Josephson array at offset charge 1/2 on the hyperkagome lattice: moment bootstrap

On the infinite hyperkagome lattice (corner-sharing triangles in three dimensions), each site has a phase θ and an integer charge n = −i∂/∂θ. A site has 4 neighbours. With ν = n − 1/2 and θ_ij = θ_i − θ_j,
H = ½ Σ ν_i² − 0.2 Σ_⟨ij⟩ cos θ_ij.
Bound the ground-state energy per site, e.

Bounds and proved ranges are rounded outwards (lower ends down, upper ends up). Gaps come from the rounded bounds.

A first lower bound is an uncertainty relation. Let C + iS = 0.2 Σ_j exp i(θ − θ_j) around a site, so that C² + S² ≤ 0.64. For A = ν − i(0.6)S, A†A ≥ 0 reads ν² ≥ 0.6C − 0.36S². A site's energy is at least ½ν² − ½C ≥ 0.18C² − 0.2C − 0.1152, so e ≥ −0.171. Using instead ν² ≥ 1/4 and C ≤ 0.8 gives −0.275.

Trial states give the upper bounds −0.0177 from a mean-field product with ⟨n⟩ = 0.50 and |⟨exp iθ⟩| = 0.68; −0.0237 from a product of clusters of 3 sites.

The bootstrap works with the moments of a large periodic lattice's ground state, which stays a ground state when averaged over the space group, complex conjugation, the global phase and (θ, ν) → (−θ, −ν). Let 1 be a neighbour of site 0, with a prime for another such neighbour, and average over the choices. Products are Weyl-ordered. Then
e = ½⟨ν²⟩ − 0.4⟨cos(θ₀ − θ₁)⟩.
Minimizing this under constraints that the ground state obeys gives a lower bound. For any operators O, the matrix ⟨O†O′⟩ is positive (positivity), and ⟨[H, O]⟩ = 0 (stationarity). As no O can lower the energy, the matrix G(O, O′) = ½⟨O†[H, O′] + O′†[H, O]⟩ is positive too (stability). For example,
⟨[H, ν₀ exp i(θ₀ − θ₁)]⟩ = −0.1 − 0.3⟨cos(θ₁ − θ₁′)⟩ − ⟨ν₀ν₁ cos(θ₀ − θ₁)⟩ + ⟨ν₀² cos(θ₀ − θ₁)⟩ + 0.1⟨cos(2θ₀ − 2θ₁)⟩ + 0.3⟨cos(2θ₀ − θ₁ − θ₁′)⟩ = 0
G(ν, ν) = 0.4⟨cos(θ₀ − θ₁)⟩
G(exp(iθ), exp(iθ)) = 1/2
G(ν exp(iθ), ν exp(iθ)) = 1/8 + (3/2)⟨ν²⟩ + 0.4⟨cos(θ₀ − θ₁)⟩
G(exp(iθ), ν exp(iθ)) = 1/4 + ⟨ν²⟩

The first rung is positivity for the operators 1, ν₀, and ν_j and exp ±iθ_0j for the 4 neighbours j of site 0. Later rungs add stationarity and stability, which grow with the moments in use, and these groups of operators (not counting any that the first rung has):
phases (29 operators): exp iθ within three steps
far (28 operators): ν and exp iθ_ij on bonds with an end within one step
two-step (28 operators): exp iθ_ik for two-step paths ijk that contain site 0
doubles (44 operators): exp 2iθ_ij on bonds at site 0, and exp ±i(θ_ji + θ_jk) for paths ijk that contain site 0
kicks (26 operators): exp iθ_i times 1, ν_i, ν_j or exp iθ_ij on the same bonds
currents (16 operators): ν_i exp ±iθ_ij there
integers: ⟨O†N(N − 1)O′⟩ is positive for phase factors O, as N = n₀ or n₀ + n_j is a whole number
Each dual certificate is checked in interval arithmetic. Its residual is controlled by a priori bounds from ⟨ν²⟩ ≤ 1.1, which holds because e is at most the energy of n = 0.

Each row keeps the earlier constraints. Where there was a choice, the first column shows the gap that each candidate would leave, and the best was taken. Gaps to −0.0237 are relative to the best trial state's gain over the state n = 0, which is 1/8 + 0.0237 = 0.1487.
gap if added | added | moments | largest matrix | e ≥ | gap | seconds (other candidates excluded)
– | first rung | 11 | 14 | −0.1252 | 68% | 0.01
phases 68%, far 63%, two-step 59%, doubles 47%, kicks 43%, currents 43%, integers 62%, stationarity 68%, stability 68% | kicks | 33 | 26 | −0.0877 | 43% | 0.02
phases 40%, far 41%, two-step 42%, doubles 43%, currents 43%, integers 34%, stationarity 42%, stability 43% | integers | 66 | 26 | −0.0743 | 34% | 0.04
phases 29%, far 32%, two-step 33%, doubles 34%, currents 26%, stationarity 30%, stability 31% | currents | 69 | 30 | −0.0627 | 26% | 0.05
phases 20%, far 21%, two-step 20%, doubles 24%, stationarity 25%, stability 26% | phases | 130 | 50 | −0.0535 | 20% | 0.08
far 20%, two-step 19%, doubles 19%, stationarity 20%, stability 20% | two-step | 261 | 58 | −0.0515 | 19% | 0.1
far 19%, doubles 18%, stationarity 19%, stability 19% | doubles | 404 | 102 | −0.0505 | 18% | 0.3
far 18%, stationarity 17%, stability 18% | stationarity | 404 | 102 | −0.0494 | 17% | 0.4
far 17%, stability 17% | far | 491 | 126 | −0.0489 | 17% | 0.6
– | stability | 908 | 126 | −0.0484 | 17% | 2
The last rung has 87 stationarity equations. Its gap is 30% without integers, 20% without currents, 18% without doubles and still 17% without any one of two-step, far, stability, stationarity, kicks or phases.

Some optimal moments of the first and last rungs follow. They are uncertified, and quantities at an optimum use their unrounded values. Extremizing a moment on the last rung, with the energy held below the best trial state's, proves a range for it. A dash marks a first-rung moment that isn't in e.
moment | first rung | last rung | proved range
⟨ν²⟩ | 0.16 | 0.31 | 0.27 to 0.41
⟨cos(θ₀ − θ₁)⟩ | 0.51 | 0.51 | 0.40 to 0.57
⟨ν₀ν₁⟩ | – | −0.05 | −0.11 to 0.05
⟨cos(2θ₀ − 2θ₁)⟩ | – | 0.06 | −0.01 to 0.11
At the last optimum, G(exp(iθ), ν exp(iθ))² ≤ G(exp(iθ), exp(iθ)) G(ν exp(iθ), ν exp(iθ)) reads 0.563² ≤ 0.500 × 0.799. In all, −0.0484 ≤ e ≤ −0.0237.

With kicks, integers, currents, phases and two-step added, at other Josephson couplings:
factor | e ≥ | trial state's e | ⟨ν²⟩
1/4 | 0.0888 | 0.0960 | 0.249 to 0.288
1/2 | 0.047 | 0.062 | 0.249 to 0.346
2 | −0.286 | −0.235 | 0.28 to 0.74
4 | −0.838 | −0.783 | 0.42 to 1.04